The two lowest ⁴S° levels of Si¹¹⁺, by Lehmann's method

Si¹¹⁺ has three electrons around a clamped point nucleus of charge Z = 14. In the continuum, H = Σᵢ(pᵢ²/2 − 14/rᵢ) + Σᵢ<ⱼ 1/rᵢⱼ hartree. The sector ⁴S° has spin 3/2, L = 0 and odd parity, with multiplets at E₁ ≤ E₂ ≤ …. Enclose E₁ and E₂.

Bounds and ranges are rounded outwards (lower ends down, upper ends up), with c and η rounded up. Gaps and the last table's ranges come from the printed numbers.

For a large nuclear charge Z, first-order perturbation theory gives:
order as Z → ∞ | configuration | energy | at Z = 14
1 | 2p³ | −(3/8)Z² + 0.4922Z | −66.61
2 | 2p²3p | −(11/36)Z² + 0.3569Z | −54.89
3 | 2p²4p | −(9/32)Z² + 0.2759Z | −51.26

Lehmann's method needs a proved count of the ⁴S° levels below some ρ. Bazley's inequality 1/r₁₂ ≥ P(P r₁₂ P)⁻¹P gives solvable Hamiltonians below H, where P projects on pairs from a set of hydrogenic and compact Slater-type orbitals. All omitted orbitals of each l are lowered to the first of them (marked ≥) and feel no repulsion, so the lowest state that uses one is infinitely degenerate, and caps every bound.
orbitals | states | cap (core + omitted orbitals) | E₁ ≥ | E₂ ≥ | E₃ ≥
no repulsion | – | – | −73.5 | −59.889 | −55.125
2p–4p | 10 | ³Pᵉ + ≥5p at −50.888 | −67.435 | −55.573 | −51.804
2p–5p + 2 compact | 35 | ³Pᵉ + ≥6p at −49.595 | −67.197 | −55.339 | −51.605
2p–5p + 14 compact | 208 | ³Pᵉ + ≥6p at −49.482 | −66.862 | −55.111 | −51.420
2p–5p, 3d–4d + 25 compact | 900 | ³Pᵉ + ≥6p at −49.473 | −66.836 | −55.093 | −51.399

From above, 450 Gaussians exp(−Σ aᵢⱼ rᵢ·rⱼ) times u·(v × w), with u, v and w linear in the rᵢ, projected on ⁴S°, give E₁ ≤ −66.815176801 and E₂ ≤ −55.07992599. E₁ and E₂ are at least 11 apart; E₂ and E₃ are at least 3.6 apart. So exactly two levels lie below ρ = −51.399.

If (H − x)(H − ρ)/(H + c) is negative on a j-dimensional trial space, with H + c > 0, at least j levels lie between x and ρ. For normalized Ritz vectors ψᵢ with values Uᵢ, the inverse is needed only on Rᵢ = (H − Uᵢ)ψᵢ, and only from above (Goerisch). Split H into kinetic and potential energy, T + V. In this sector H ≥ −66.836, so a dilation gives 0.68T + V ≥ −66.836/0.68. Hence H + c ≥ 0.32(T + 40) for c = 111.1 ≥ 0.32 × 40 + 66.836/0.68. Heat kernels then give a matrix η ≥ ⟨Rᵢ,(T + 40)⁻¹Rⱼ⟩. As (ρ + c)/0.32 ≤ 187, level i loses about 187ηᵢᵢ/(ρ − Uᵢ) while that is well below the spacings. Otherwise a higher vector's loss can drag down the levels beneath it. The proved bounds solve the whole 2×2 problem, in ball arithmetic.
10 Gaussians (0.9 s):
  U₁ = −66.768, ‖R₁‖² = 33.1, loss ≈ 187 × 0.0351/15.4 = 0.43, proved E₁ ≥ −67.194
  U₂ = −55.013, ‖R₂‖² = 31.6, loss ≈ 187 × 0.0450/3.61 = 2.3, proved E₂ ≥ −57.24
30 Gaussians (2.7 s):
  U₁ = −66.8137, ‖R₁‖² = 3.21, loss ≈ 187 × 0.00133/15.4 = 0.016, proved E₁ ≥ −66.8298
  U₂ = −55.077, ‖R₂‖² = 3.63, loss ≈ 187 × 0.00214/3.68 = 0.11, proved E₂ ≥ −55.186
80 Gaussians (7.7 s):
  U₁ = −66.815142, ‖R₁‖² = 0.246, loss ≈ 187 × 3.30×10⁻⁵/15.4 = 4.0×10⁻⁴, proved E₁ ≥ −66.815542
  U₂ = −55.07985, ‖R₂‖² = 0.300, loss ≈ 187 × 6.36×10⁻⁵/3.68 = 0.0032, proved E₂ ≥ −55.08309
200 Gaussians (37 s):
  U₁ = −66.8151759, ‖R₁‖² = 0.0182, loss ≈ 187 × 1.02×10⁻⁶/15.4 = 1.2×10⁻⁵, proved E₁ ≥ −66.8151882
  U₂ = −55.0799245, ‖R₂‖² = 0.0218, loss ≈ 187 × 1.57×10⁻⁶/3.68 = 8.0×10⁻⁵, proved E₂ ≥ −55.0800040
450 Gaussians (180 s):
  U₁ = −66.815176801, ‖R₁‖² = 0.00240, loss ≈ 187 × 7.17×10⁻⁸/15.4 = 8.7×10⁻⁷, proved E₁ ≥ −66.815177669
  U₂ = −55.07992599, ‖R₂‖² = 0.00241, loss ≈ 187 × 1.28×10⁻⁷/3.68 = 6.5×10⁻⁶, proved E₂ ≥ −55.07993244

Lower bounds with 450 Gaussians, and gaps relative to binding energies of about 20.1 and 8.34:
method | E₁ | E₂
comparison Hamiltonian | −66.836 (0.10%) | −55.093 (0.16%)
Lehmann without the weight 1/(H + c) | −66.815333 (0.00078%) | −55.080580 (0.0078%)
one vector, ρ = the next comparison level | −66.81517787 (0.0000053%) | −55.07993244 (0.000077%)
one vector, ρ = the bound just proved for the level above | −66.81517787 (0.0000053%) | −55.07993244 (0.000077%)
both vectors together | −66.815177669 (0.0000043%) | −55.07993244 (0.000077%)
For E₁, moving ρ from −55.093 to −51.399 by including the higher vector narrows the gap by a factor of 1.2.

Only a core of unnatural parity couples with a free electron to S°. The ⁴S° continuum starts at the lowest ³Pᵉ level of Si¹²⁺, which a separate calculation puts in [−46.74239056, −46.74239007]. The best enclosures follow, with each binding energy also written as 72/ν². The last two columns are the trial states', and uncertified.
i | Eᵢ | Eᵢ − E₁ | binding | ν | ⟨Σrᵢ⟩ | repulsion
1 | [−66.815177669, −66.815176801] | 0 | [20.0727862, 20.0727876] | [1.893923372, 1.893923439] | 1.13 | 6.479
2 | [−55.07993244, −55.07992599] | [11.7352443, 11.7352517] | [8.3375354, 8.3375424] | [2.9386456, 2.9386469] | 1.74 | 4.620